Weighted Anderson clusters for the spin-(½, 5/2) Heisenberg sawtooth chain

Each cell n ∈ ℤ has spins aₙ and bₙ of lengths ½ and 5/2 (ħ = 1), and

H = Σₙ [aₙ·bₙ + bₙ·aₙ₊₁ + 1.5 aₙ·aₙ₊₁].

Bound the ground-state energy per cell, e, by sharing each coupling among its copies in a finite cluster, equally and then optimally.

Gaps come from the printed, rounded bounds.

If the translates of K add up to H, then e is at least K's lowest level. All bounds are verified and rounded outwards. On the consecutive sites a₁, b₁, a₂, equal shares give

K = a₁·b₁ + b₁·a₂ + (3/2) a₁·a₂.

The sectors of K begin at −3.125 for total spin 3/2 (1 multiplet), −1.125 for 5/2 (2) and 2.875 for 7/2 (1). So e ≥ −3.125.

On the consecutive sites a₁, b₁, a₂, b₂ (written a₁…b₂), equal shares give

K = (1/2) (a₁·b₁ + a₂·b₂) + b₁·a₂ + (3/2) a₁·a₂.

For total spin 4, with a₁ + b₁ and a₁ + b₁ + a₂ of lengths (2, 3/2), (2, 5/2), (3, 5/2) or (3, 7/2), the matrix is [[−21/8, √2/2, 0, 0], [√2/2, 1/6, −√35/24, 0], [0, −√35/24, −137/84, √110/14], [0, 0, √110/14, 117/56]]. The lowest sectors of K begin at −2.156 for total spin 2 (4 multiplets), −2.473 for 3 (4), −2.7971 for 4 (4) and −2.111 for 5 (3). So e ≥ −2.798.

The lowest multiplet has ⟨a₁·b₁⟩ = −1.74 and ⟨a₂·b₂⟩ = −1.34. To first order, moving part of a positive coupling to a copy with a higher mean raises the level. Optimizing and rounding gives

K = 0.26 a₁·b₁ + 0.74 a₂·b₂ + b₁·a₂ + 1.5 a₁·a₂.

The lowest sectors of K begin at −1.914 for total spin 2, −2.319 for 3, −2.723 for 4 and −2.720 for 5. So e ≥ −2.723.

Matrix-product states of bond dimension χ give e ≤ −2.6698 (χ = 2), −2.6750 (χ = 4) and −2.67517 (χ = 8 to 48). For 7 of the 11 clusters tried, picked by their results, the table has the lower bound with equal shares, that level's total spin, and the bound with optimized shares. A gap is the distance to −2.67517 as a fraction of |e| ≈ 2.67517.

cluster | spins | states | equal shares | total spin | gap | optimized | gap | time
a₁b₁a₂ | 3 | 24 | −3.125 | 3/2 | 17% | −3.125 | 17% | 0.01 s
a₁…b₂ | 4 | 144 | −2.798 | 4 | 4.6% | −2.723 | 1.8% | 0.02 s
a₁…a₃ | 5 | 288 | −2.898 | 7/2 | 8.3% | −2.6787 | 0.13% | 0.06 s
a₁…b₃ | 6 | 1728 | −2.766 | 6 | 3.4% | −2.6784 | 0.12% | 0.2 s
a₁…a₄ | 7 | 3456 | −2.824 | 11/2 | 5.6% | −2.67602 | 0.032% | 0.3 s
b₁…b₄ | 7 | 10368 | −2.700 | 17/2 | 0.93% | −2.6784 | 0.12% | 4 s
a₁…b₄ | 8 | 20736 | −2.743 | 8 | 2.5% | −2.67601 | 0.031% | 9 s

So −2.67601 ≤ e ≤ −2.67517. The lower bound comes from the row a₁…b₄, by a separate certificate that is not printed. Optimized, a₁…a₃ already beats the −2.700 of seven spins with equal shares. On a₁…a₄ optimizing gains 0.14798. With the rest kept equal, reweighting aₙ·bₙ and bₙ·aₙ₊₁ alone recovers 95% of the unrounded gain; aₙ·aₙ₊₁ alone, 0.2% (separate gains need not add up).

On a₁…b₄, the rounded shares below, listed from left to right, prove e ≥ −2.6768. This cluster's −2.67601 in the table above uses the shares before rounding. At the optimum, some state of the lowest level gives all copies of a term one mean. The means are uncertified.

term | copies' means at equal shares | new shares | common mean at the optimum | trial state
aₙ·bₙ | −1.75, −1.34, −1.34, −1.46 | 0.052, 0.511, 0.437, 0 | −1.477 | −1.479
bₙ·aₙ₊₁ | −1.56, −1.59, −1.52 | 0.436, 0.512, 0.052 | −1.477 | −1.479
aₙ·aₙ₊₁ | 0.22, 0.18, 0.17 | 0.317, 0.865, 0.318 | 0.185 | 0.188

Periodic rings have the uncertified energies per cell −2.6767 for 3 cells (below [−2.67601, −2.67517]) and −2.6753 for 4 (inside).

With coupling J on aₙ·aₙ₊₁, the cluster a₁…b₂ has these rounded best shares. The upper bounds use χ ≤ 16.

J | equal-share bound | shares of aₙ·bₙ | e ≥ | e ≤
0.375 | −3.056 | 0.1, 0.9 | −2.919 | −2.899
0.75 | −2.967 | 0.15, 0.85 | −2.843 | −2.822
2.25 | −2.671 | 0.46, 0.54 | −2.669 | −2.542
3 | −2.866 | 0.75, 0.25 | −2.640 | −2.439